Young-diagram inequalities for an SU(3) strip with five sites, one triangle and two pendant sites per cell

For each n ∈ ℤ, the sites aₙ, bₙ, cₙ, dₙ and fₙ have three states (colours), P swaps two sites, and

H = Σₙ [4 [P(aₙ, bₙ) + P(dₙ, fₙ) + P(bₙ, dₙ)] + P(bₙ, cₙ) + P(cₙ, dₙ) + P(dₙ, bₙ₊₁)].

Bound the ground-state energy per cell, e, in exact rationals.

Bounds and percentage ranges are rounded outwards (lower ends down, upper ends up), but values after ≈ are rounded to the nearest. The gap and percentages come from the printed bounds.

Averaged over n, let x = ⟨P(aₙ, bₙ) + P(dₙ, fₙ)⟩/2, y = ⟨P(bₙ, cₙ) + P(cₙ, dₙ)⟩/2, z = ⟨P(bₙ, dₙ)⟩ and u = ⟨P(dₙ, bₙ₊₁)⟩, so that e = 8x + 2y + 4z + u. A block here is two groups of sites, with one coupling inside each and one between them. The sum P(A) of all swaps in a group equals Σ(column − row) over the boxes of its Young diagram, which has at most three rows and is written by row lengths. The swaps across are P(A; B) = P(A ∪ B) − P(A) − P(B), and α⊗β → γ gives the diagrams of A, B and A ∪ B. A block's lowest level, averaged over its images under the lattice's symmetries, is a linear inequality on the means, and a linear program combines these.

Single bonds give x ≥ −1, y ≥ −1, z ≥ −1 and u ≥ −1, so e ≥ −8 − 2 − 4 − 1 = −15. Such blocks of three gain nothing in x, y, z and u alone.

Blocks of four sites:
- P(a₁, c₁, d₁; b₁) is least for [21]⊗[1] → [211], at −2 − 0 = −2, so x + y + z ≥ −2 (the last optimum had −3).
- P(b₁, f₁, b₂; d₁) is least for [21]⊗[1] → [211], at −2 − 0 = −2, so x + z + u ≥ −2 (was −3).
Then e = 5x + 2(x + y + z) + (x + z + u) + z ≥ −5 − 4 − 2 − 1 = −12. An optimal point is x = −1, y = 0, z = −1, u = 0. Such blocks of five or six gain nothing in x, y, z and u alone.

Bring in the uncoupled p = ⟨P(aₙ, dₙ) + P(bₙ, fₙ)⟩/2, which must cancel in the end:
- P(b₁, c₁, f₁, b₂; d₁) is least for [22]⊗[1] → [221], at −2 − 0 = −2, tied with [31]⊗[1] → [311], so x + y + z + u ≥ −2.
- 2P(a₁, c₁, f₁; b₁, d₁) + P(b₁, d₁) is least for [21]⊗[2] → [221], at 2(−2 − 0 − 1) + 1 = −5, tied with [3]⊗[11] → [311], so 4x + 4y + z + 4p ≥ −5.
- 2P(a₁, d₁; b₁) − P(a₁, d₁) is least for [11]⊗[1] → [111], at 2(−3 + 1) − (−1) = −3, tied with [2]⊗[1] → [21], so 2x + 2z − p ≥ −3.
- P(a₁, f₁; b₁, d₁) is least for [11]⊗[2] → [211], at −2 + 1 − 1 = −2, tied with [2]⊗[11] → [211] and [2]⊗[2] → [22], so x + p ≥ −1.
Then e = (23/8)x + (x + y + z + u) + (1/4)(4x + 4y + z + 4p) + (11/8)(2x + 2z − p) + (3/8)(x + p) ≥ −23/8 − 2 − 5/4 − 33/8 − 3/8 = −85/8 = −10.625. An optimal point is x = −1, y = −1/8, z = −1/2, u = −3/8, p = 0.

All two-group blocks of up to six among seven consecutive sites (ordered a₁, b₁, c₁, d₁, f₁, a₂, …), with 18 unknowns, give e ≥ −2943/277 ≈ −10.6245 from 12 inequalities, a separate certificate that is not printed. The uncoupled p was picked with hindsight, by trying subsets of the means in this program's certificate.

From above, take products of antisymmetrized blocks. A swap is −1 inside one, and between blocks its mean is the chance of equal colours. Periods of 1 and 2 cells were searched.
- Single sites, repeated every cell: give colour 1 to a₁, c₁, f₁, colour 2 to b₁ and colour 3 to d₁. Then x = 0, y = 0, z = 0 and u = 0, so e ≤ 0.
- Pairs, repeated every cell: antisymmetrize a₁b₁ in colours {1, 2} and d₁f₁ in colours {1, 3}; give colour 3 to c₁. Then x = −1, y = (0 + 1/2)/2 = 1/4, z = 1/4 and u = 1/4, so e ≤ −25/4 = −6.25.
- Up to three sites, repeated every two cells: antisymmetrize a₁b₁c₁ in a singlet, d₁f₁ in colours {1, 2}, a₂b₂ in colours {1, 3} and c₂d₂f₂ in a singlet. Then x = −1, y = (−2×1 + 2×1/3)/4 = −1/3, z = 1/3 and u = (1/4 + 1/3)/2 = 7/24, so e ≤ −169/24 ≈ −7.0417.

Numerically, weighted clusters of 9 sites certify e ≥ −9.010 (0.4 s for the best cluster tried), and a matrix-product state of bond dimension 32 certifies e ≤ −8.942 (6 s). The gap between the rational bounds −2943/277 (from all two-group blocks) and −169/24 is 3.58, about 26% of the best upper bound's depth below the infinite-temperature energy of 5. By the numerical bounds, the rational lower bound's own error is 45 to 47% of that gap.

The matrix-product state has x = −0.797, y = 0.086, z = −0.741, u = 0.227 and p = −0.133 (uncertified). Its excess over −85/8 is the sum of each inequality's slack times its multiplier:

inequality | slack | multiplier | product
x ≥ −1 | 0.203 | 23/8 | 0.584
x + y + z + u ≥ −2 | 0.775 | 1 | 0.775
4x + 4y + z + 4p ≥ −5 | 0.883 | 1/4 | 0.221
2x + 2z − p ≥ −3 | 0.057 | 11/8 | 0.078
x + p ≥ −1 | 0.070 | 3/8 | 0.026

These products, from the rounded means, add up to 1.684.

With coupling J on the y and u bonds, e = 8x + 2Jy + 4z + Ju. Keep to coupled pairs. Other blocks then matter too:
- 2P(b₁, d₁; c₁) − P(b₁, d₁) is least for [11]⊗[1] → [111], at 2(−3 + 1) − (−1) = −3, tied with [2]⊗[1] → [21], so 4y − z ≥ −3.
- P(c₁, f₁, b₂; d₁) is least for [21]⊗[1] → [211], at −2 − 0 = −2, so x + y + u ≥ −2.
- P(b₁, c₁, b₂; d₁) is least for [21]⊗[1] → [211], at −2 − 0 = −2, so y + z + u ≥ −2.

J | optimal x, y, z, u | e ≥
0 to 2 | −1, 0, −1, 0 | −12
2 to 16/3 | −1, −4/5, −1/5, 0 | −44/5 − (8/5)J
16/3 to 8 | −1, −3/4, 0, −1/4 | −8 − (7/4)J
8 to 12 | −1/4, −3/4, 0, −1 | −2 − (5/2)J
12 to 16 | 0, −4/5, −1/5, −1 | −4/5 − (13/5)J